An electron in a layer with an electric field: hypervirial bounds

In effective atomic units, H = −½ d²/dz² + 0.02z acts in the 1D continuum region 0 < z < 10, with ψ = 0 on both walls. The electric force is 0.02, towards the left wall. Use moments of the density to locate E, the second level, and its force on the wall at z = R = 10, meaning −∂E/∂R at fixed potential.

Bounds, including intermediate ones, are rounded outwards (lower ones down, upper ones up). Gaps come from the printed numbers.

With z = 10x and e = 200E, u = ψ obeys −u″ + Qu = eu, where Q = 40x. Let ∫u² dx = 1 and w = u′(1)². For g(0) = 0, the commutator with g∂ + ∂g gives ⟨Dg⟩ = g(1)w, where Dg = ½g‴ + 2(e − Q)g′ − Q′g. So
  g = x: w = 2e − 120⟨x⟩
  g = x²: w = 4e⟨x⟩ − 200⟨x²⟩
  g = x³: w = 6e⟨x²⟩ + 3 − 280⟨x³⟩
  g = x⁴: w = 8e⟨x³⟩ + 12⟨x⟩ − 360⟨x⁴⟩
  g = x⁵: w = 10e⟨x⁴⟩ + 30⟨x²⟩ − 440⟨x⁵⟩
  g = x⁶: w = 12e⟨x⁵⟩ + 60⟨x³⟩ − 520⟨x⁶⟩
  g = x⁷: w = 14e⟨x⁶⟩ + 105⟨x⁴⟩ − 600⟨x⁷⟩
  g = x⁸: w = 16e⟨x⁷⟩ + 168⟨x⁵⟩ − 680⟨x⁸⟩
If Dg > 0 inside and g(1) ≤ 0, the two sides have opposite signs, so no level has that e. Dg is linear in e, so checking two energies excludes all between. The windows below are placed knowing the levels, from local-energy bounds.

g = x − 51x² + 323x³ − 782x⁴ + 907x⁵ − 512x⁶ + 114x⁷ has g(1) = 0 and
  Dg = e(2 − 204x + 1938x² − 6256x³ + 9070x⁴ − 6144x⁵ + 1596x⁶) + 969 − 9504x + 37410x² − 121160x³ + 293490x⁴ − 399080x⁵ + 266240x⁶ − 68400x⁷.
At e = 38 that is 1045 − 17256x + 111054x² − 358888x³ + 638150x⁴ − 632552x⁵ + 326888x⁶ − 68400x⁷, which stays above 3.3 on 0 < x < 1, coming closest near x = 0.20.
At e = 40 that is 1049 − 17664x + 114930x² − 371400x³ + 656290x⁴ − 644840x⁵ + 330080x⁶ − 68400x⁷, which stays above 0.79 on 0 < x < 1, coming closest near x = 0.61.
This excludes 38 ≤ e ≤ 40.

g = x − 13x² − 27x³ + 440x⁴ − 1285x⁵ + 1659x⁶ − 1019x⁷ + 244x⁸ has g(1) = 0 and
  Dg = e(2 − 52x − 162x² + 3520x³ − 12850x⁴ + 19908x⁵ − 14266x⁶ + 3904x⁷) − 81 + 5160x − 35950x² + 107100x³ − 265395x⁴ + 606392x⁵ − 862680x⁶ + 611400x⁷ − 165920x⁸.
At e = 46 that is 11 + 2768x − 43402x² + 269020x³ − 856495x⁴ + 1522160x⁵ − 1518916x⁶ + 790984x⁷ − 165920x⁸, which stays above 4 on 0 < x < 1, coming closest near x = 0.56.
At e = 50 that is 19 + 2560x − 44050x² + 283100x³ − 907895x⁴ + 1601792x⁵ − 1575980x⁶ + 806600x⁷ − 165920x⁸, which stays above 2.4 on 0 < x < 1, coming closest near x = 0.61.
This excludes 46 ≤ e ≤ 50.

Local-energy bounds show that the second level is the only one between e = 50 and 85, with the next Δ ≈ 49.2 higher. For each degree of g, linear programs extend chains of excluded windows inwards from those two values until the steps become small, each aimed part of the way to the known level and checked exactly. On what is left, any g with g(1) = 1 puts w between the extremes of Dg.
degree | new windows | e ≥ | e ≤ | gap/Δ | w ≥ | w ≤ | seconds
4 | 0 | 50 | 85 | 0.71 | – | – | 0.05
6 | 0 | 50 | 85 | 0.71 | – | – | 0.07
8 | 3 | 52 | 85 | 0.67 | – | – | 0.1
10 | 5 | 58 | 85 | 0.55 | – | – | 0.2
12 | 16 | 59.61 | 60.51 | 0.018 | 56.6 | 58.5 | 0.6
14 | 10 | 59.87 | 60.02 | 0.0030 | 57.19 | 57.49 | 0.6
16 | 15 | 59.944 | 59.962 | 3.7e-4 | 57.337 | 57.370 | 0.9
The best of these give 0.299720 ≤ E ≤ 0.299810, and the force w/(2R³) = w/2000 lies between 0.028668 and 0.028685.

The eigenfunction has e ≈ 59.95, ⟨x⟩ ≈ 0.5213 and ⟨x²⟩ ≈ 0.3383 (uncertified), so the first relation reads w ≈ 119.90 − 62.56 ≈ 57.3.